A strict-correlation bound on the ground state of three electrons hopping on 12 sites of a face-centred cubic lattice

A finite lattice model has three spin-½ electrons, at most two per site. With coordinates in units of 1/√2, the sites are A (3,0,0), B (2,1,0), C (4,1,0), D (2,0,1), E (3,1,1), F (4,2,1), G (3,0,2), H (2,1,2), J (2,0,3), K (1,1,3), L (1,0,4), M (0,0,5). The Coulomb pair energy 60/r is rounded to w = 60, 42, 35, 30, 27, 24, 23, 20, 19, 18, 17, 15, 15, 14, 13 at squared distances r² = 1, 2, 3, 4, 5, 6, 7, 9, 10, 11, 13, 15, 17, 18, 21. A pair on one site has w = 180. An attraction −w to each of D and G (−180 on the site itself) gives the rounded site energies v = A −102, B −95, C −70, D −240, E −120, F −65, G −240, H −120, J −102, K −70, L −57, M −39. With n_i counting the particles on site i, the Hamiltonian is Ĥ = T + Σ v_i n_i + W, where W is the total repulsion and T hops with amplitude −t = −20 along the bonds AB, AC, AD, AE, BD, BE, CE, CF, DE, DG, DH, EF, EG, EH, GH, GJ, HJ, HK, JK, JL, KL, LM. E₀ is its lowest eigenvalue.

Bounds are rounded outwards (lower ones down, upper ones up). Gaps come from the printed numbers.

The pair energies are
    A   B   C   D   E   F   G   H   J   K   L   M
A 180  60  60  60  60  35  42  35  27  23  19  15
B     180  42  60  60  35  35  42  27  27  20  15
C         180  35  60  60  35  30  23  20  17  13
D             180  60  30  60  60  42  35  27  19
E                 180  60  60  60  35  30  23  17
F                     180  35  35  24  23  18  14
G                         180  60  60  35  30  20
H                             180  60  60  35  23
J                                 180  60  60  30
K                                     180  60  35
L                                         180  60
M                                             180

Upper bounds. Without hopping, a best configuration (list of occupied sites) is ADG, with repulsion 60 + 42 + 60 = 162 and site energy −582, so E₀ ≤ −420. A trial vector from diagonalizing 792 states of least |S_z| gives E₀ ≤ −546.63, with ⟨n⟩ = A 0.18, B 0.15, C 0.05, D 0.99, E 0.26, F 0.02, G 1.00, H 0.18, J 0.13, K 0.03, L 0.02, M 0.001 (rounding makes them total 3.01). Gaps are relative to the 126.63 that hopping gains.

Lower bounds. For any potential u, Ĥ = (T + Σ (v_i + u_i) n_i) + (W − Σ u_i n_i). The first part describes free fermions, and is at least the sum of its lowest filled levels, which are rounded down here. The second is classical, and is at least its minimum over the 352 configurations.
1. Take u = 0. The filled levels sum to −2·278.49 − 225.68 = −782.66. The classical minimum is 63, at DFM. So E₀ ≥ −719.66 (gap 137%).
2. Take u = −v, which leaves bare hopping. The filled levels sum to −2·87.13 − 53.76 = −228.02. The classical minimum is 162 − 582 = −420, at ADG (tied with 11 others). So E₀ ≥ −648.02 (gap 80%).
3. Take the mean field of the trial occupations, Σ_{j≠i} w_ij ⟨n_j⟩ + 90⟨n_i⟩, rounded and shifted: u = (98, 90, 58, 146, 125, 48, 142, 117, 88, 51, 29, 0). The filled levels sum to −2·140.46 − 88.33 = −369.25. The classical minimum is 180 − 413 = −233, at DEG. So E₀ ≥ −602.25 (gap 44%).
4. Maximize over u, which is Kohn–Sham theory with the strictly correlated functional, and round: u = (63, 56, 31, 127, 81, 26, 128, 81, 63, 31, 18, 0). The filled levels sum to −2·162.35 − 108.31 = −433.01. The classical minimum is 162 − 318 = −156, at ADG (tied with 9 others). So E₀ ≥ −589.01 (gap 33%).

Before u is rounded, mixtures of the free ground states and of the classical minima share one density, A 0.16, B 0.14, C 0.04, D 1.00, E 0.23, F 0.02, G 1.00, H 0.18, J 0.15, K 0.05, L 0.03, M 0.002 (uncertified). The determinant of the filled levels is itself a trial state, with energy at most −533.0. The gap of 42.38 has two sources: the trial vector lies 12.12 above step 4's sum of levels and 30.26 above its classical minimum. Eight of the vector's likeliest configurations are
configuration | repulsion W | Σu | W − Σu above its minimum | probability
DEG | 60 + 60 + 60 = 180 | 336 | 0 | 0.158
DDG | 180 + 60 + 60 = 300 | 382 | 74 | 0.121
ADG | 60 + 42 + 60 = 162 | 318 | 0 | 0.100
DGH | 60 + 60 + 60 = 180 | 336 | 0 | 0.093
BDG | 60 + 35 + 60 = 155 | 311 | 0 | 0.080
DGG | 60 + 60 + 180 = 300 | 383 | 73 | 0.074
DGJ | 60 + 42 + 60 = 162 | 318 | 0 | 0.051
CDG | 35 + 35 + 60 = 130 | 286 | 0 | 0.033

Changing the hopping, with u optimized anew and each gap relative to that hopping's gain:
t | E₀ ≥, with u = 0 | E₀ ≥, best u | E₀ ≤ | gap
1 | −658.1 | −428.45 | −424.96 | 70%
3 | −661.0 | −445.35 | −435.29 | 66%
10 | −677.5 | −504.50 | −475.86 | 51%
20 | −719.7 | −589.01 | −546.63 | 33%
30 | −781.6 | −675.35 | −633.37 | 20%
100 | −1486.1 | −1426.25 | −1386.35 | 4.1%